Enclosing the natural occupation numbers of triplet GaP

GaP has a bond of 2.48 Å, with z pointing from Ga to P. Ĥ is the Coulomb Hamiltonian of 8 electrons (38 more are frozen) in 8 orbitals: 10σ² 11σ² 12σ² 5π² of Hartree–Fock (ROHF) in cc-pVTZ, and the 3 virtual combinations closest to the STO-3G space. Its rounded integrals define a finite-basis problem, not the continuum one. Energies are in mEh, with totals counted from E(ROHF) = −2264.009 Eh. The spin-averaged Fock levels are 10σ −711 (84% on P), 11σ −450 (69% on Ga), 12σ −279 (53% on Ga), 5π −152 (94% on P), 6π 128 (94% on Ga) and 13σ 294 (63% on Ga). Percentages are uncertified weights of orbitals on atoms and, below, of vectors in excitations i → a of the ROHF determinant (only the largest are listed).

ψ is the lowest of 584 ³A₂ states (in C₂v), and n₁ ≥ … ≥ n₈ are the eigenvalues of its spin-summed one-electron density matrix. Given sharp floors L under its energy and β under the next level, bound them from the energies E and occupations of trial states φ: configuration interaction truncated by excitation rank. Bounds are rounded outwards. Widths are taken from the printed bounds; other table entries, intermediate steps and diagnostics use unrounded values.

As an exception, sums of occupations come from their rounded bounds. The margin (±) from Weyl's inequality is rounded up.

The second ³A₂ level (86% 12σ² → 5π 6π), rounded down, is β = 138. A verified Cholesky factorization of Ĥ − β plus a rank-one term proves that only ψ lies below it (this step needs the whole matrix, and is not timed below). A converged Temple bound gives L ≈ −38.268. By Eckart, the angle between φ and ψ has sin²θ ≤ (E − L)/(β − L). Half of any orbital's occupation is a probability, sin²α, and no measurement separates two states by more than their angle, so α moves by at most θ. By min–max this holds for each n_k.

CISD lies 1.3743 above L, so θ ≤ arcsin √(1.3743/176.268) ≈ 0.08842. Its n₆ = 0.0328 has α = 0.1285, so ψ's lies between 2 sin²(0.1285 − θ) and 2 sin²(0.1285 + θ), in [0.003, 0.093]. Its n₃ = 1.9336 has α = 1.3875, so ψ's lies between 2 sin²(1.3875 − θ) and 2 sin²(1.3875 + θ), in [1.855, 1.983]. Weyl's inequality with the trace distance gives only n₆ = 0.0328 ± 0.177, which does not even prove it positive. The last column divides by the uncertified true n₆ = 0.0358.
φ | dimension | ms to find φ | E − L | θ ≤ | true θ (uncertified) | n₃ of φ | of ψ | n₆ of φ | of ψ | width/n₆
ROHF | 1 | <0.1 | 38.3 | 0.485 | 0.24 | 2 | [1.565, 2] | 0 | [0, 0.435] | 12
CIS | 12 | 0.4 | 36.3 | 0.472 | 0.23 | 1.9958 | [1.511, 2] | 0.0042 | [0, 0.489] | 14
CISD | 91 | 1 | 1.37 | 0.0885 | 0.036 | 1.9336 | [1.855, 1.983] | 0.0328 | [0.003, 0.093] | 2.5
CISDT | 280 | 6 | 0.652 | 0.0609 | 0.022 | 1.9322 | [1.881, 1.970] | 0.0341 | [0.009, 0.073] | 1.8
CISDTQ | 496 | 20 | 0.00765 | 0.00659 | 0.0020 | 1.9289 | [1.9239, 1.9337] | 0.0358 | [0.0323, 0.0394] | 0.20
CISDTQ5 | 580 | 30 | 0.000111 | 0.000793 | 0.00021 | 1.9289 | [1.9282, 1.9295] | 0.0358 | [0.03539, 0.03624] | 0.024

With CISDTQ5's θ ≤ 0.000793:
occupation | φ's natural orbital | in φ | α | in ψ
n₁ | 79% 10σ | 1.99529 | 1.52224 | [1.99513, 1.99545]
n₂ | 45% 12σ | 1.97431 | 1.45723 | [1.97395, 1.97468]
n₃ | 52% 11σ | 1.92885 | 1.38105 | [1.9282, 1.9295]
n₄, n₅ | 100% 5π | 0.99901 | 0.78490 | [0.9974, 1.0006]
n₆, n₇ | 100% 6π | 0.03582 | 0.13422 | [0.03539, 0.03624]
n₈ | 100% 13σ | 0.03189 | 0.12662 | [0.03149, 0.03230]

The weak occupations, from n₆ on, add up to [0.1022, 0.1048], while 8 less the others gives [0.0991, 0.1080]. Between 0.02 and 1.98, a common rule for choosing active orbitals, lie n₂ to n₈, and provably no others. Lowering L by 0.1 would widen n₆ to [0.024, 0.050], by 1 to [0.006, 0.087] and by 10 to [0, 0.259].

Varying Ga–P, with new orbitals, CISDTQ5 gives:
Ga–P | E − L | β − L | θ ≤ | n₃ of φ | of ψ | n₆ of φ | of ψ
2.20 Å | 0.000168 | 177 | 0.000975 | 1.9345 (12σ) | [1.9338, 1.9353] | 0.0338 (6π) | [0.0333, 0.0344]
2.48 Å | 0.000111 | 176 | 0.000793 | 1.9289 (11σ) | [1.9282, 1.9295] | 0.0358 (6π) | [0.03539, 0.03624]
2.90 Å | 3.29×10⁻⁵ | 165 | 0.000447 | 1.9202 (11σ) | [1.91984, 1.92055] | 0.0581 (13σ) | [0.05780, 0.05841]

So n₆ rises at each step from 2.20 Å to 2.90 Å.